Ising network of five spins with a mode that reaches three spins

With Pauli matrices X, Y, Z, and no cut-off on the quanta, whose energy is the unit,
H = h + a†a + gV(a + a†), g = 0.6,
h = X₁ + X₂ + X₃ + X₄ + X₅ + Z₁Z₂ + Z₂Z₃ + Z₂Z₄ + Z₂Z₅ + Z₃Z₄ + Z₃Z₅ + Z₄Z₅,
V = Z₁ + Z₂ + Z₃.
Enclose the lowest energy E.

Bounds are rounded outwards (lower ones down, upper ones up). Gaps come from the printed numbers.

h has the lowest level −5.9984. With |A|² = A†A, dropping |a + gV|² leaves h − 0.36V² ≥ −6.968, where
V² = 3 + 2(Z₁Z₂ + Z₁Z₃ + Z₂Z₃).
The bound ignores the commutators
C = [h, V] = −2i(Y₁ + Y₂ + Y₃),
D = [V, C] = −4(X₁ + X₂ + X₃),
C†C = 12 + 8(Y₁Y₂ + Y₁Y₃ + Y₂Y₃).

Eigenstates have ⟨[H, Va]⟩ = ⟨(C − V)a − gV²⟩ = 0. Adding cg times this and its adjoint turns the square into |a + g(1 − c)V − gcC|², and leaves h − g²[(1 + c²)V² − c(1 − c)D + c²C†C]. Its lowest level, a lower bound on E for any c, is at least −6.681 at c = 0.1, −6.608 at 0.15, −6.582 at 0.2, −6.604 at 0.25 and −6.677 at 0.3 (near the best of eleven values tried, 8 ms in all). For c = 0.2 the operator is
h − 0.3744V² + 0.0576D − 0.0144C†C = −1.296 + 0.7696(X₁ + X₂ + X₃) + X₄ + X₅ − 0.1152(Y₁Y₂ + Y₁Y₃ + Y₂Y₃) + 0.2512(Z₁Z₂ + Z₂Z₃) − 0.7488Z₁Z₃ + Z₂Z₄ + Z₂Z₅ + Z₃Z₄ + Z₃Z₅ + Z₄Z₅.

The adiabatic bound works with the coordinate q = (a + a†)/2 instead. The zero-point energy of an oscillator of frequency κ gives a†a ≥ (1 − κ²)q² − (1 − κ)/2, and what is left can be minimized at each q. The lowest level of h + 1.2qV is concave in q, so it lies above its chords, and its slope is at most 3.6 in size. At q = 0, ±0.4, …, ±2.4 it is at least −5.999, −6.188, −6.708, −7.514, −8.558, −9.757, −11.043. With κ = 0.2 the worst piece is −4.382 − 2.61q + 0.96q² − 0.4, at q ≈ 1.359, so E ≥ −6.556. A finer and wider grid gives −6.532 at κ = 0.15, and a coherent state at q = 1.1 gives E ≤ −6.076.

Ritz gives −6.201 with 1 quantum, −6.273 with 2, −6.336 with 4 and −6.35814 with 8. From below, E ≥ x if every 32×32 pivot Fₙ = h + n − x − (n + 1)g²VFₙ₊₁⁻¹V is positive, where a completed square shows Fₙ ≥ n/2 for large n. With that and Ritz at 25 quanta, E is in [−6.3585966, −6.3585965] (50 ms). Relative to the shift from h's level (≈ 0.360) the gaps are 169% (square), 62% (commutator) and 48% (adiabatic).

uncertified means | h | V² | D | C†C
lowest level at c = 0 | −5.54 | 3.96 | 10.57 | 10.51
at c = 0.2 | −5.45 | 4.16 | 10.13 | 10.72
Ritz state, with ⟨a†a⟩ ≈ 0.62 | −5.32 | 3.66 | 9.22 | 15.17

As g varies, with the lower bounds on the left:
g | square | commutator (c) | adiabatic (κ) | E | coherent state
0.15 | −6.042 | −6.022 (0.2) | −6.019 (0.96) | [−6.012, −6.011] | −5.998
0.3 | −6.180 | −6.094 (0.2) | −6.088 (0.85) | [−6.054, −6.053] | −5.998
0.45 | −6.452 | −6.242 (0.2) | −6.206 (0.6) | [−6.140, −6.139] | −5.998
0.6 | −6.968 | −6.582 (0.2) | −6.532 (0.15) | [−6.359, −6.358] | −6.076
0.9 | −9.746 | −9.540 (0.1) | −9.910 (0.05) | [−9.434, −9.433] | −9.416
1.2 | −15.055 | −14.973 (0.05) | −15.426 (0) | [−14.930, −14.929] | −14.920